Bounds on the spin states of a square-planar d⁵ complex

The cluster has seven orbitals and nine electrons, with model parameters in eV:
- ion A: orbitals xz, yz, xy, z² and x²−y² at ε = −9.6, with x²−y² raised by 0.5; U = 4, J = 0.8
- ligand L: orbitals z² and x²−y² at ε = 0; no interaction
Each atom has Σ εᵢnᵢ + U Σ nᵢ↑nᵢ↓, plus Kanamori's (U − 5J/2)nᵢnⱼ − 2J Sᵢ·Sⱼ + J(c†ᵢ↑c†ᵢ↓cⱼ↓cⱼ↑ + h.c.) for each pair of its orbitals. The hopping −t Σσ (c†ᵢσ cⱼσ + h.c.) has t = 1 for A(z²)–L(z²); t = 1.7 for A(x²−y²)–L(x²−y²). Ligand orbitals are named after the d orbitals whose symmetry they share.

E(S) is this finite model's lowest energy with total spin S, measured from −31.5 eV, the rounded minimum without hopping. Which spin is lowest, and how much of the Hilbert space does a proof need?

Bounds are rounded outwards (lower ones down, upper ones up, after a tiny safety margin that can shift even round values). Unless stated otherwise, differences and percentages come from the printed numbers, and those marked ≤ are rounded up.

Write n(s) for an atom with n electrons and spin s. The atomic multiplets used below are
- A: 5(5/2) at −31.5; 5(3/2) at −27.643 and −25.757; 5(1/2) at −25.243 and −23.357; 6(2) at −27.5 and −27; 6(1) at −24.546, −24.3 and −23.8; 6(0) at −22.7; 7(3/2) at −21.9 and −21.4; 7(1/2) at −19
- L: 0 for any filling

Sort the states of spin S into classes by the multiplet on each atom. If a state's parts have lengths xₖ, then ⟨H⟩ ≥ Σ fₖxₖ² − 2Σ τₖₗxₖxₗ, where fₖ is class k's atomic energy and τₖₗ, for l < k, is the norm of the hopping between two classes. So this comparison matrix's lowest eigenvalue bounds E(S) from below. H also conserves the parity of the electron count in each of {A(z²), L(z²)}, {A(x²−y²), L(x²−y²)}, A(xz), A(yz) and A(xy), so each parity sector can have its own matrix, and E(S) is at least the least of their bounds. Numerically a lowest state lies in (even, even, even, even, odd) for S = 1/2, (odd, even, odd, even, odd) for S = 3/2 and (odd, odd, odd, odd, odd) for S = 5/2. There the matrix has 25 classes for S = 1/2, 12 classes for S = 3/2 and four classes for S = 5/2, of which the table lists the main ones.

class | A L | f | τ to earlier rows, S = 1/2 | τ to earlier rows, S = 3/2 | τ to earlier rows, S = 5/2 | x² at the bound, S = 5/2 | true weight
1 | 5(5/2) 4(0) | 0 | no such state | no such state | – | 0.855 | 0.855
2 | 5(3/2) 4(0) | 3.857 | no such state | – | no such state | – | –
3 | 6(2) 3(1/2) | 4 | no such state | 1.66 to 2 | 1.00 to 1 | 0.046 | 0.046
4 | 6(2) 3(1/2) | 4.5 | no such state | no such state | 1.70 to 1 | 0.095 | 0.095
5 | 5(3/2) 4(0) | 5.743 | no such state | 0.921 to 3 | no such state | – | –
6 | 5(1/2) 4(0) | 6.257 | – | no such state | no such state | – | –
7 | 6(1) 3(1/2) | 6.954 | 0.937 to 6 | 0.937 to 2, 0.168 to 5 | no such state | – | –
8 | 6(1) 3(1/2) | 7.2 | 1.82 to 6 | 1.29 to 2, 0.714 to 5 | no such state | – | –
9 | 6(1) 3(1/2) | 7.7 | 0.594 to 6 | 0.343 to 2, 0.618 to 5 | no such state | – | –
10 | 5(1/2) 4(0) | 8.143 | 0.168 to 7, 1.01 to 8, 1.07 to 9 | no such state | no such state | – | –
11 | 6(0) 3(1/2) | 8.8 | 1.05 to 6, 0.583 to 10 | no such state | no such state | – | –
12 | 7(3/2) 2(1) | 9.6 | 1.77 to 7, 0.943 to 8 | 0.612 to 3, 1.40 to 7, 0.791 to 8 | no such state | – | –
13 | 7(3/2) 2(0) | 10.1 | no such state | 1.90 to 3, 0.307 to 7, 1.47 to 8, 0.707 to 9 | no such state | – | –
14 | 7(1/2) 2(0) | 12.5 | 0.307 to 7, 2.08 to 8, 1.22 to 9, 1.20 to 11 | no such state | no such state | – | –
the rest | … | … | … | … | … | 0.004 | 0.004

With their entries unrounded, the whole matrices' lowest eigenvalues are at least 3.1343, 1.2905 and −0.7989. Next, keep all states below a cut in f. Alone they give an upper bound. Keeping their coupling to the rest, whose own block is replaced by floors from its comparison matrix, gives a lower bound. For S = 5/2 the cuts keep 1, 11, 17 and 21 of 21 states. The last row is a verified diagonalization, and the others took 1.4 s in all.

method | E(1/2) | E(3/2) | E(5/2)
classes by charge alone | ≥ 2.817 | ≥ 0.766 | ≥ −0.866
classes by multiplet | ≥ 1.571 | ≥ −0.055 | ≥ −0.804
classes by multiplet and parity | ≥ 3.134 | ≥ 1.290 | ≥ −0.799
cut at 1 eV | ≥ 3.134 | ≥ 1.290 | [−0.799, 0.001]
cut at 6 eV | ≥ 3.134 | [1.290, 2.129] | [−0.799, −0.759]
cut at 10 eV | [3.373, 4.007] | [1.419, 1.728] | [−0.799, −0.759]
cut at 16 eV | [3.567, 3.644] | [1.419, 1.435] | [−0.799, −0.798]
all states | [3.5724, 3.5725] | [1.4192, 1.4193] | [−0.7989, −0.7988]

For S = 5/2 the multiplet bound in the sector shown is tight to 10⁻⁶ eV before rounding. Finer classes needn't help: for S = 1/2 and 3/2, splitting the charge classes by multiplet lowers the bound. The ground state is a sextet, and the quartet is 2218.0 to 2218.2 meV higher. Given its upper bound, the rows down to classes by charge alone already exclude the other spins shown.

With every hopping scaled, the bound by multiplet and parity and a numerical eigenvector give these brackets.

factor | E(1/2) | E(3/2) | E(5/2) | width/|E(5/2)|
0.25 | [5.942, 5.967] | [3.4420, 3.4464] | [−0.05531, −0.05530] | ≤0.02%
0.5 | [5.216, 5.320] | [2.839, 2.860] | [−0.21611, −0.21610] | ≤0.01%
1.5 | [0.594, 1.509] | [−0.577, −0.259] | [−1.62761, −1.62760] | ≤0.01%
2 | [−2.187, −0.736] | [−2.634, −2.084] | [−2.61000, −2.60999] | ≤0.01%